Ground state of a quantum graph with one independent loop and four Dirichlet ends

The wires are AB, AC, BD, BE, CH, EF, FG, FH, AO, CO, EO, HO of length 1. On each, the Hamiltonian is −d²/dx². At an end marked O, ψ = 0. At the vertices A to H, ψ is continuous and its outgoing slopes add up to zero. Bound the lowest level λ₁.

Bounds are rounded outwards (lower ones down, upper ones up), and the tabulated energies are rounded up. Gaps come from the printed bounds.

The total length is 12, and cutting BD or FG would isolate a part from O, so rearrangement onto an interval with one free end gives λ₁ ≥ π²/576 ≥ 0.0171.

The torsion function w solves −w″ = 1. Its vertex values, named after the vertices, obey Σ(own − neighbour's)/ℓ = Σℓ/2, summed over a vertex's wires, of lengths ℓ:

6A − 2B − 2C = 3
−2A + 6B − 2D − 2E = 3
−2A + 6C − 2H = 3
−2B + 2D = 1
−2B + 6E − 2F = 3
−2E + 6F − 2G − 2H = 3
−2F + 2G = 1
−2C − 2F + 6H = 3

So (A, B, C, D, E, F, G, H) = (93, 141, 81, 160, 113, 141, 160, 93)/38.

wire | ℓ | w, with x from the first end | maximum | ∫w | ∫w²
AB | 1 | 93/38 + 67x/38 − x²/2 | 141/38 at B | 3.1623 | 10.134
AC | 1 | 93/38 + 7x/38 − x²/2 | 2.464 at x = 7/38 | 2.3728 | 5.640
BD | 1 | 141/38 + x − x²/2 | 80/19 at D | 4.0439 | 16.375
BE | 1 | 141/38 − 9x/38 − x²/2 | 141/38 at B | 3.4254 | 11.780
CH | 1 | 81/38 + 31x/38 − x²/2 | 2.464 at x = 31/38 | 2.3728 | 5.640
EF | 1 | 113/38 + 47x/38 − x²/2 | 141/38 at F | 3.4254 | 11.780
FG | 1 | 141/38 + x − x²/2 | 80/19 at G | 4.0439 | 16.375
FH | 1 | 141/38 − 29x/38 − x²/2 | 141/38 at F | 3.1623 | 10.134
AO | 1 | 93/38 − 37x/19 − x²/2 | 93/38 at A | 1.3070 | 2.209
CO | 1 | 81/38 − 31x/19 − x²/2 | 81/38 at C | 1.1491 | 1.701
EO | 1 | 113/38 − 47x/19 − x²/2 | 113/38 at E | 1.5702 | 3.204
HO | 1 | 93/38 − 37x/19 − x²/2 | 93/38 at H | 1.3070 | 2.209

For a positive function, the least value of −w″/w is a lower bound (Barta), so λ₁ ≥ 1/max w ≥ 0.2375. As a trial state, w gives λ₁ ≤ ∫w/∫w² ≈ 31.342/97.181, at most 0.3226.

Grounding one more vertex (ψ = 0 there) gives a lowest level of at most λ₂. The new torsion function peaks at 3.561 for A, 28/9 for B, 7/2 for C, 40/11 for D, 51/22 for E, 28/9 for F, 40/11 for G and 3.561 for H. With E grounded it has A = 18/11, B = 20/11, C = 35/22, D = 51/22, F = 20/11, G = 51/22, H = 18/11 and peaks at D and at G, so Barta gives λ₂ ≥ 0.431.

The energy of w is 31.342/97.181 ≈ 0.3225, and its variance is 12/97.181 − 0.3225² ≈ 0.01947. Temple's bound is 0.3225 − 0.01947/(0.431 − 0.3225), so λ₁ ≥ 0.1430, no better than Barta's 0.2375. Each further step solves −v″ = w and replaces w by v. The table gives its energy and variance, and Temple's bound both with λ₂ ≥ 0.431 and with λ₂ ≥ 0.707, which an exact count of levels proves.

step | upper | variance | lower, with 0.431 | with 0.707 | smaller gap/upper | time so far
1 | 0.32252 | 0.01947 | 0.1430 | 0.2718 | 16% | <1 ms
2 | 0.315492 | 0.000374 | 0.31225 | 0.31453 | 0.30% | 2 ms
3 | 0.3151534 | 2.045×10⁻⁵ | 0.314976 | 0.315101 | 0.017% | 4 ms
4 | 0.3151341 | 1.18×10⁻⁶ | 0.3151239 | 0.3151310 | 0.00098% | 6 ms